Anticommuting sets for a multi-spin Ising model in a transverse field on a graph of seven sites and ten bonds

Each site has a spin ½ with Pauli matrices X, Y, Z, and a string is a product of these. Enclose the lowest eigenvalue E₀ of
  (a) H = Z₁Z₂Z₃Z₄ + Z₁Z₂Z₃Z₅ + Z₂Z₄Z₅ + Z₃Z₄Z₅ + Z₄Z₅Z₆ − 2X₁ − 2X₂ − 2X₃ − 2X₄ − 2X₅ − 2X₆ − 2X₇
  (b) H = Z₁Z₂Z₃Z₄ + Z₁Z₂Z₃Z₅ + Z₂Z₄Z₅ + Z₃Z₄Z₅ + Z₄Z₅Z₆ − 3X₁ − 3X₂ − 3X₃ − 3X₄ − 3X₅ − 3X₆ − 3X₇

Bounds are rounded outwards (lower ones down, upper ones up). Percentages come from the rounded numbers as printed.

(a) Giving each term its own lowest eigenvalue, E₀ ≥ −19. These terms anticommute:
  Z₁Z₂Z₃Z₄ with X₁, X₂, X₃, X₄
  Z₁Z₂Z₃Z₅ with X₁, X₂, X₃, X₅
  Z₂Z₄Z₅ with X₂, X₄, X₅
  Z₃Z₄Z₅ with X₃, X₄, X₅
  Z₄Z₅Z₆ with X₄, X₅, X₆
A sum Σ aP of mutually anticommuting strings squares to Σ a², so it is at least −√(Σ a²). Splitting the terms into such groups,
  −2X₂ + Z₁Z₂Z₃Z₄ ≥ −√(4 + 1) = −√5
  −2X₃ + Z₁Z₂Z₃Z₅ ≥ −√(4 + 1) = −√5
  −2X₄ + Z₂Z₄Z₅ ≥ −√(4 + 1) = −√5
  −2X₅ + Z₃Z₄Z₅ ≥ −√(4 + 1) = −√5
  −2X₆ + Z₄Z₅Z₆ ≥ −√(4 + 1) = −√5
  −2X₁ − 2X₇ ≥ −4 (term by term)
and E₀ ≥ −4 − 5√5 ≥ −15.1804.

Putting a = ⟨P⟩ gives Σ⟨P⟩² ≤ 1 on any such set. These inequalities can be added with weights, even where the sets overlap. The weighted sets
  2 × {Z₁Z₂Z₃Z₄, X₂}
  2 × {Z₁Z₂Z₃Z₅, X₁}
  1 × {Z₁Z₂Z₃Z₅, X₅}
  2 × {Z₂Z₄Z₅, X₄}
  1 × {Z₂Z₄Z₅, X₅}
  2 × {Z₃Z₄Z₅, X₃}
  2 × {Z₄Z₅Z₆, X₆}
  2 × {X₇}
add up to 2⟨Z₁Z₂Z₃Z₄⟩² + 3⟨Z₁Z₂Z₃Z₅⟩² + 3⟨Z₂Z₄Z₅⟩² + 2⟨Z₃Z₄Z₅⟩² + 2⟨Z₄Z₅Z₆⟩² + 2⟨X₁⟩² + 2⟨X₂⟩² + 2⟨X₃⟩² + 2⟨X₄⟩² + 2⟨X₅⟩² + 2⟨X₆⟩² + 2⟨X₇⟩² ≤ 14. By Cauchy–Schwarz, with each squared coupling divided by its coefficient in that sum,
  ⟨H⟩² ≤ 14·(1/2 + 1/3 + 1/3 + 1/2 + 1/2 + 4/2 + 4/2 + 4/2 + 4/2 + 4/2 + 4/2 + 4/2) = 679/3,
so E₀ ≥ −15.0444.

For an upper bound, take these blocks side by side (unnormalized, with Z = 1 on ↑):
  |↑↑⟩ + |↑↓⟩ + |↓↑⟩ + |↓↓⟩ on sites 1 and 3, with ⟨X₁⟩ = ⟨X₃⟩ = 1, ⟨Z₃⟩ = ⟨Z₁Z₃⟩ = 0
  5|↑↑↑⟩ + 6|↑↑↓⟩ + 6|↑↓↑⟩ + 5|↑↓↓⟩ + 6|↓↑↑⟩ + 5|↓↑↓⟩ + 5|↓↓↑⟩ + 6|↓↓↓⟩ on sites 2, 4 and 5, with ⟨X₂⟩ = ⟨X₄⟩ = ⟨X₅⟩ = 60/61, ⟨Z₂Z₄⟩ = ⟨Z₂Z₅⟩ = ⟨Z₄Z₅⟩ = 0, ⟨Z₂Z₄Z₅⟩ = −11/61
  |↑⟩ + |↓⟩ on site 6, with ⟨X₆⟩ = 1, ⟨Z₆⟩ = 0
  |↑⟩ + |↓⟩ on site 7, with ⟨X₇⟩ = 1
A term's mean is the product of its parts' means in the blocks. This gives ⟨H⟩ = −11/61 − 2 − 2·(60/61) − 2 − 2·(60/61) − 2·(60/61) − 2 − 2 = −859/61 ≤ −14.0819.

Hence −15.0444 ≤ E₀ ≤ −14.0819, a gap of 6.8% of the trial energy's depth below the spectrum's mean (at 0). Numerically (uncertified) E₀ ≈ −14.3873, so the lower bound has 68% of the slack. In the numerical ground state the sets have Σ⟨P⟩² ≈ 0.95, 0.98, 0.92, 0.93, 0.93, 0.97, 1.00, 1.00. Equality in the bound would need, among other things, ⟨Z₁Z₂Z₃Z₄⟩ ≈ −0.47, ⟨Z₄Z₅Z₆⟩ ≈ −0.47 and ⟨Z₃Z₄Z₅⟩ ≈ −0.47, where that state has −0.13, −0.18 and −0.18.

(b) Term by term, E₀ ≥ −26. Grouping the terms,
  −3X₂ + Z₁Z₂Z₃Z₄ ≥ −√(9 + 1) = −√10
  −3X₃ + Z₁Z₂Z₃Z₅ ≥ −√(9 + 1) = −√10
  −3X₄ + Z₂Z₄Z₅ ≥ −√(9 + 1) = −√10
  −3X₅ + Z₃Z₄Z₅ ≥ −√(9 + 1) = −√10
  −3X₆ + Z₄Z₅Z₆ ≥ −√(9 + 1) = −√10
  −3X₁ − 3X₇ ≥ −6 (term by term)
and E₀ ≥ −6 − 5√10 ≥ −21.8114.

The weighted sets
  2 × {Z₁Z₂Z₃Z₄, X₂}
  2 × {Z₁Z₂Z₃Z₅, X₁}
  1 × {Z₁Z₂Z₃Z₅, X₅}
  2 × {Z₂Z₄Z₅, X₄}
  1 × {Z₂Z₄Z₅, X₅}
  2 × {Z₃Z₄Z₅, X₃}
  2 × {Z₄Z₅Z₆, X₆}
  2 × {X₇}
add up to 2⟨Z₁Z₂Z₃Z₄⟩² + 3⟨Z₁Z₂Z₃Z₅⟩² + 3⟨Z₂Z₄Z₅⟩² + 2⟨Z₃Z₄Z₅⟩² + 2⟨Z₄Z₅Z₆⟩² + 2⟨X₁⟩² + 2⟨X₂⟩² + 2⟨X₃⟩² + 2⟨X₄⟩² + 2⟨X₅⟩² + 2⟨X₆⟩² + 2⟨X₇⟩² ≤ 14. By Cauchy–Schwarz,
  ⟨H⟩² ≤ 14·(1/2 + 1/3 + 1/3 + 1/2 + 1/2 + 9/2 + 9/2 + 9/2 + 9/2 + 9/2 + 9/2 + 9/2) = 1414/3,
so E₀ ≥ −21.7103.

For an upper bound, take the state with X₁ = X₂ = X₃ = X₄ = X₅ = X₆ = X₇ = 1. Only products of the fixed strings have nonzero means, so ⟨Z₁Z₂Z₃Z₄⟩ = ⟨Z₁Z₂Z₃Z₅⟩ = ⟨Z₂Z₄Z₅⟩ = ⟨Z₃Z₄Z₅⟩ = ⟨Z₄Z₅Z₆⟩ = 0. This gives ⟨H⟩ = −3 − 3 − 3 − 3 − 3 − 3 − 3 = −21.

Hence −21.7103 ≤ E₀ ≤ −21, a gap of 3.4% of the trial energy's depth below the spectrum's mean (at 0). Numerically E₀ ≈ −21.2534, so the lower bound has 64% of the slack. In the ground state the sets have Σ⟨P⟩² ≈ 0.98, 0.99, 0.96, 0.97, 0.97, 0.99, 1.00, 1.00. Equality in the bound would need, among other things, ⟨Z₁Z₂Z₃Z₄⟩ ≈ −0.32, ⟨Z₄Z₅Z₆⟩ ≈ −0.32 and ⟨Z₃Z₄Z₅⟩ ≈ −0.32, where that state has −0.09, −0.11 and −0.11.